Cutting a C₁₄H₁₄ hydrocarbon with one hexagon into fragments: lower bounds in the Hubbard model

The molecule is C₁₄H₁₄, with the SMILES C=Cc1cc(C=C)c(C=C)c(C=C)c1. Its 14 carbons, numbered in that order, have one π orbital each, and the 14 bonds are 1–2–…–7, 8–9–10, 11–12–13, 3–14, 5–8, 8–11 and 11–14. The Hamiltonian is H = −t Σ hᵢⱼ + U Σ nᵢ↑nᵢ↓, where hᵢⱼ = Σσ (c†ᵢσ cⱼσ + h.c.) hops along a bond. Here t = 1 and U = 6, so energies are in units of t.

We bound E₀, the lowest energy of this finite lattice model with 14 π electrons, using interacting pieces of at most six atoms.

Bounds are rounded outwards (lower ones down, upper ones up). Gaps and percentages come from the printed numbers.

From above, the best determinant found, which breaks spin symmetry with |n↑ − n↓| up to 0.94, gives −4.506 and a matrix-product state of bond dimension 200 gives E₀ ≤ −5.940, with a hopping energy of −10.9. For a lower bound, put xᵢ = nᵢ − 1 and qᵢ = xᵢ²/2. Since Σxᵢ = 0, the on-site terms equal 6Σqᵢ. If H is cut into pieces, E₀ is at least the sum of their lowest eigenvalues, each taken over all electron numbers N and spins S (Anderson's bound).

Start with the stars (an atom and its neighbours). A piece that lies inside a larger one is dropped. Each term is shared equally among those of the 10 pieces that contain it. Like pieces share a row.

piece | how many | N, S | energy ≥
−h₁₂ − (1/2)h₂₃ + 6q₁ + 3q₂ + (3/2)q₃ | 4 | 3, 1/2 | −0.89003
−(1/2)(h₂₃ + h₃₄ + h₃,₁₄) + 3q₂ + (3/2)q₃ + 2(q₄ + q₁₄) | 1 | 4, 1 | −0.83215
−(1/2)(h₃₄ + h₄₅) + (3/2)(q₃ + q₅) + 2q₄ | 2 | 3, 1/2 | −0.68121
−(1/2)(h₄₅ + h₅₆ + h₅₈) + 2q₄ + (3/2)(q₅ + q₈) + 3q₆ | 2 | 4, 1 | −0.86454
−(1/2)(h₅₈ + h₈₉ + h₈,₁₁) + (3/2)(q₅ + q₈ + q₁₁) + 3q₉ | 1 | 4, 1 | −0.89616

So E₀ ≥ −4×0.89003 − 0.83215 − 2×0.68121 − 2×0.86454 − 0.89616 = −8.37993. The pieces' ground states disagree: ⟨h₄₅⟩ is 0.95 in {4, 5, 6, 8} but 1.12 in {3, 4, 5} (the symmetry-averaged trial state has 0.79), and ⟨q₈⟩ is 0.030 in {8, 9, 10} but 0.140 in {5, 8, 9, 11} (the trial state has 0.077). Moving a little of a term to the piece where it contributes the higher energy raises the sum.

The next table tunes the shares, then adds a free-electron piece that spans the whole graph (its minimum is −Σ|one-electron levels|), and then lets overlapping pieces trade terms Sᵢ·Sⱼ, xᵢxⱼ and longer hops that cancel in the sum. A linking piece is a bond that those rings miss, with its neighbours if that makes at most six.

pieces | how many | atoms in each | equal | tuned | free piece | trades | gap/hopping energy | seconds
bonds | 14 | 2 | −14.382 | −14.001 | −12.053 | −12.053 | 56% | 1.6
stars | 10 | 3–4 | −8.380 | −6.930 | −6.930 | −6.832 | 8.2% | 3.1
connected triples | 18 | 3 | −9.438 | −7.939 | −7.939 | −7.846 | 17% | 3.1
hexagons with linking pieces | 5 | 5–6 | −7.188 | −6.533 | −6.533 | −6.373 | 4.0% | 9.2
connected sets of four | 28 | 4 | −9.263 | −6.914 | −6.914 | −6.650 | 6.5% | 11
bonds with all their neighbours | 10 | 5–6 | −8.345 | −6.550 | −6.550 | −6.393 | 4.2% | 12

For the hexagons with linking pieces, the three steps remove 52%, 0% and 13% of the equal shares' gap.

Here is a whole certificate on the hexagons with linking pieces, with the shares from the column “trades” rounded. One piece is left with no terms. Copies are images under the symmetry (4↔14, 5↔11, 6↔12, 7↔13). A piece's slack is its mean in the symmetry-averaged trial state less its bound.

piece | copies | N, S | energy ≥ | slack
−(h₁₂ + h₂₃) − 0.48(h₃₄ + h₃,₁₄) + 6(q₁ + q₂) + 4.64q₃ + 0.38(q₄ + q₁₄) − 0.26(x₃x₄ + x₃x₁₄) − 0.63x₄x₁₄ + 0.13(S₃·S₄ + S₃·S₁₄) + 0.36S₄·S₁₄ | 1 | 3, 1/2 or 7, 1/2 | −1.385 | 0.063
−0.52(h₃₄ + h₃,₁₄) − 0.47(h₄₅ + h₁₁,₁₄) − 0.03(h₅₈ + h₈,₁₁) + 1.36q₃ + 4.99(q₄ + q₁₄) + 0.36(q₅ + q₁₁) − 0.12q₈ + 0.26(x₃x₄ + x₃x₁₄) + 0.06(x₄x₅ + x₁₁x₁₄) + 0.65(x₄x₈ + x₈x₁₄) + 0.63x₄x₁₄ + 0.03(x₅x₈ + x₈x₁₁) + 0.33x₅x₁₁ − 0.13(S₃·S₄ + S₃·S₁₄) − 0.16(S₄·S₅ + S₁₁·S₁₄) − 0.43(S₄·S₈ + S₈·S₁₄) − 0.36S₄·S₁₄ − 0.08(S₅·S₈ + S₈·S₁₁) − 0.19S₅·S₁₁ | 1 | 6, 0 | −0.959 | 0.147
−0.53h₄₅ − (h₅₆ + h₆₇) − 0.55h₅₈ + 0.63q₄ + 5.36q₅ + 6(q₆ + q₇) + 0.31q₈ − 0.06x₄x₅ − 0.65x₄x₈ − 0.27x₅x₈ + 0.16S₄·S₅ + 0.43S₄·S₈ + 0.13S₅·S₈ | 2 | 5, 1/2 | −1.427 | 0.079
−0.42(h₅₈ + h₈,₁₁) − (h₈₉ + h₉,₁₀) + 0.28(q₅ + q₁₁) + 5.5q₈ + 6(q₉ + q₁₀) + 0.24(x₅x₈ + x₈x₁₁) − 0.33x₅x₁₁ − 0.05(S₅·S₈ + S₈·S₁₁) + 0.19S₅·S₁₁ | 1 | 5, 1/2 | −1.195 | 0.084

So E₀ ≥ −1.385 − 0.959 − 2×1.427 − 1.195 = −6.393. The slacks of all copies add up to 0.452, which is this certificate's gap up to rounding, and 35% of that lies in the piece on {4, 5, 6, 7, 8} and its image. The best entry in the table of all the cuts gives −6.373 ≤ E₀ ≤ −5.940.